Relaxation of a shock in a biased exclusion process with up to 2 particles a site

A particle hops from a site with a to a neighbour with b at rate u(a)v(b) times 25/26 to the right and 1/26 to the left, where u(1…2) = 4, 3 and v(0…1) = 3, 4. Detailed balance makes minus the generator similar to a symmetric H = Σhᵢ on the infinite chain. Bound Δ, the infimum of its positive spectrum over finite changes to the empty chain, the full chain and the kink that is empty on the left and full on the right.

All bounds are rounded outwards (lower ones down, upper ones up). The percentage width comes from the printed bounds, as does the percentage after “at least”, which is rounded down.

By occupations, minus the generator has these nonzero blocks on one bond:
01 10 (and 1 more with this spectrum): [[6,−6], [−150,150]]/13, eigenvalues 0, 12
02 11 20: [[9,−9,0], [−400,416,−16], [0,−225,225]]/26, eigenvalues 0, 209/26, 441/26
The largest eigenvalue of any block is at most 17. The slowest blocks on two bonds are
001 010 100 (and 1 more with this spectrum): [[6,−6,0], [−150,156,−6], [0,−150,150]]/13, eigenvalues 0, 126/13, 186/13
002 011 020 101 110 200 (and 1 more with this spectrum): [[9,−9,0,0,0,0], [−400,428,−16,−12,0,0], [0,−225,234,0,−9,0], [0,−300,0,312,−12,0], [0,0,−400,−300,716,−16], [0,0,0,0,−225,225]]/26, eigenvalues 0, 7.77, 8.53, 11.2, 18.0, …
012 021 102 111 120 201 210: [[24,−12,−12,0,0,0,0], [−300,309,0,−9,0,0,0], [−300,0,309,−9,0,0,0], [0,−400,−400,832,−16,−16,0], [0,0,0,−225,237,0,−12], [0,0,0,−225,0,237,−12], [0,0,0,0,−300,−300,600]]/26, eigenvalues 0, 7.93, 237/26, 309/26, 12.3, …

Upper bounds. A lone particle or hole has the band w(1 − (5/13)cos k), with w = 12, so Δ ≤ 96/13. A kink's sector has exactly one zero mode, so by min–max the second level of any truncation is at least Δ. The configurations …0022…, …001122…, …0010122…, …002022…, …0012122… give [[9,−9,0,0,0], [−400,440,−12,−16,−12], [0,−300,336,0,0], [0,−225,0,243,0], [0,−300,0,0,336]]/26, whose lowest level is about 0.00314 and whose second is at most 8.54. A droplet, a few particles in the empty chain or holes in the full one, has no zero mode, so its first level counts. It is taken up to translation, at k = 0. Keeping more and more configurations, and leaving out sectors that repeat a last bound:
sector of | configurations kept | Δ ≤ | seconds, including any abandoned larger truncations
…0022… | 5, 19, 147 | 8.54, 7.45, 7.248 | 0.6
…00122… | 6, 22, 164 | 10.1, 7.98, 7.63 | 0.7
…00200… | 3, 5, 9, 15, 31 | 7.87, 7.87, 7.87, 7.87, 7.87 | 0.04
…002100… | 8, 19, 53, 134, 526 | 8.48, 8.45, 8.45, 8.45, 8.45 | 1

Lower bounds. Let εₘ be the least nonzero level of m consecutive terms with open ends. Terms more than 1 apart commute, so their products are ≥ 0, and ‖h‖ ≤ 17. Squaring the block and adding its translates, as Knabe did, then gives Δ ≥ (mεₘ − 17)/(m − 1). Gosset and Mozgunov's weights j(m + 1 − j) on the terms give (28/27)(ε₆ − 51/28) at m = 6. More flexibly, a semidefinite program makes Σᵢⱼhᵢhⱼ/(m − |i − j|) − γΣhᵢ/m + Y⊗1 − 1⊗Y ≥ 0 on the block, where Y acts on the excited states of m − 1 terms, within each class of strings that they connect. Over all translates Y cancels and only distant products are missing, so H² ≥ γH and Δ ≥ γ.
m | largest matrix | εₘ ≥ | particles in it | Knabe | Gosset–Mozgunov | unknowns in Y | γ | seconds
2 | 7 | 7.769 | 2 | none | none | 5 | 7.07 | 0.03
3 | 19 | 7.545 | 4 | 2.8175 | 3.39 | 57 | 7.217 | 0.06
4 | 51 | 7.459 | 4 | 4.27 | 4.83 | 513 | 7.233 | 0.3
5 | 141 | 7.379 | 6 | 4.97 | 5.41 | 4355 | 7.235 | 22
6 | 393 | 7.342 | 6 | 5.4104 | 5.72 | – | not run | 0.5

What mattered at m = 4. Each version of that inequality is limited by a worst block state (uncertified), whose products at distance 0, 1, … add up to about the best γ, in units of its energy. With Y = 0 it has 10, 40, 40, 10% of its energy on successive terms (averaged over degenerate states), whereas Y forces equal shares.
version | % of its energy in the leading parts of h, by particles n on the bond | products by distance | γ
Y = 0 | n = 2: 63, n = 1: 18, n = 3: 18 (100% in all before rounding) | 10.018, −3.216, 0.006, 0.0001 | 6.80
no products beyond distance 1 | n = 2: 52, n = 1: 24, n = 3: 24 | 10.187, −2.967 | 7.220
full | n = 2: 52, n = 1: 24, n = 3: 24 | 10.190, −2.960, 0.004, ≈0 | 7.233

So 7.235 ≤ Δ ≤ 7.248, a width of 0.18% of the upper bound. The sector of …0022… therefore has a level at least 1.8% below the lone particle's and hole's bands.